The mixture A₅B₄ in a three-dimensional trap, with Coulomb forces

Five bosons A of mass 1 and four bosons B of mass 6 move in ℝ³, each with p²/2m + ½mx² (ħ = ω = 1). A pair at distance r has V = 0.1/r for AA, V = 0.2/r for AB and V = 0.4/r for BB. E is the ground-state energy.

Bounds, including those on the pairs' levels, are rounded outwards (lower ones down, upper ones up). The gap and its percentage come from the printed numbers.

The total mass is 5 + 24 = 29. Post's identity makes H − 3/2 a sum of pair terms ½wp² + ½kr² + V, with k = mm′/29 and w = (m + m′)²/(29mm′). Bazley's projection certifies their levels.
pair | number | k | w | √(wk) | first order | level ≥
AA | 10 | 1/29 | 4/29 | 0.068966 | 0.1034 + 0.0798 | 0.1739
AB | 20 | 6/29 | 49/174 | 0.2414 | 0.3621 + 0.2089 | 0.5519
BB | 6 | 36/29 | 4/29 | 0.4138 | 0.6207 + 0.7818 | 1.2698
So E ≥ 1.5 + 10 × 0.1739 + 20 × 0.5519 + 6 × 1.2698 = 21.8958.

The internal kinetic energy of A₅ and B₄ can be reshared, since any normalized mix of pᵢ − P/N, pⱼ − P′/N′ and two species' relative momentum is conjugate to r, with P and P′ their total momenta. A share s from N bosons of total mass M gives like pairs w = 4s/M, and n unlike pairs √w = Σ√(s(N − 1)²/Mn) + √((M + M′)²/29MM′n). A gives 0.15 (was 5/29) to AA and 0.85 (was 24/29) to AB; B gives 0.22 (was 5/29) to AB and 0.78 (was 24/29) to BB (0.42 s to optimize).
pair | w, rounded down | √(wk) | first order | level ≥
AA | 0.15 × 4/5 ≥ 0.12000 | 0.06433 | 0.0965 + 0.0826 | 0.1686
AB | [√(0.85 × 4/25) + √(0.22 × 3/160) + √(29/2400)]² ≥ 0.29477 | 0.24696 | 0.3704 + 0.2066 | 0.5587
BB | 0.78 × 1/6 ≥ 0.13000 | 0.4017 | 0.6026 + 0.7934 | 1.2570
Now E ≥ 1.5 + 10 × 0.1686 + 20 × 0.5587 + 6 × 1.2570 = 21.9020.

From above take exp(−½Σar²), with a = 0.024 for AA, 0.16 for AB and 0.75 for BB. A pair has ⟨r²⟩ = (3/2)R and ⟨1/r⟩ = 2/√(πR), where R is its resistance in a network of conductances a. Modes within A have stiffness 5 × 0.024 + 4 × 0.16 = 0.76 and within B have stiffness 5 × 0.16 + 4 × 0.75 = 3.8. Energies are rounded up.
pair | R | (3/4)a(1/m + 1/m′) | (3/4)kR | ⟨V⟩ | all such pairs
AA | 2/0.76 ≈ 2.632 | 0.0360 | 0.0681 | 0.0696 | 1.7370
AB | (4/5)/0.76 + (3/4)/3.8 + 1/3.200 ≈ 1.5625 | 0.1400 | 0.2425 | 0.1806 | 11.2620
BB | 2/3.8 ≈ 0.5263 | 0.1875 | 0.4901 | 0.6222 | 7.7988
With the centre of mass, E ≤ 22.2978.

So 21.9020 ≤ E ≤ 22.2978. The gap 0.3958 is 4.9% of the trial state's Σ|⟨V⟩| = 8.04, and resharing gained little. Gaussians of the unrounded widths overshoot the reshared levels by totals of 0.0330 for AA, 0.1178 for AB and 0.2433 for BB, leaving 0.0017 for the trial state's extra kinetic energy and rounding.

Scaling every V gives:
V for AB | A's share to AB | Post | reshared | upper
0.04/r | 0.83 | 15.368 | 15.369 | 15.394
0.8/r | 0.84 | 39.960 | 39.960 | 42.967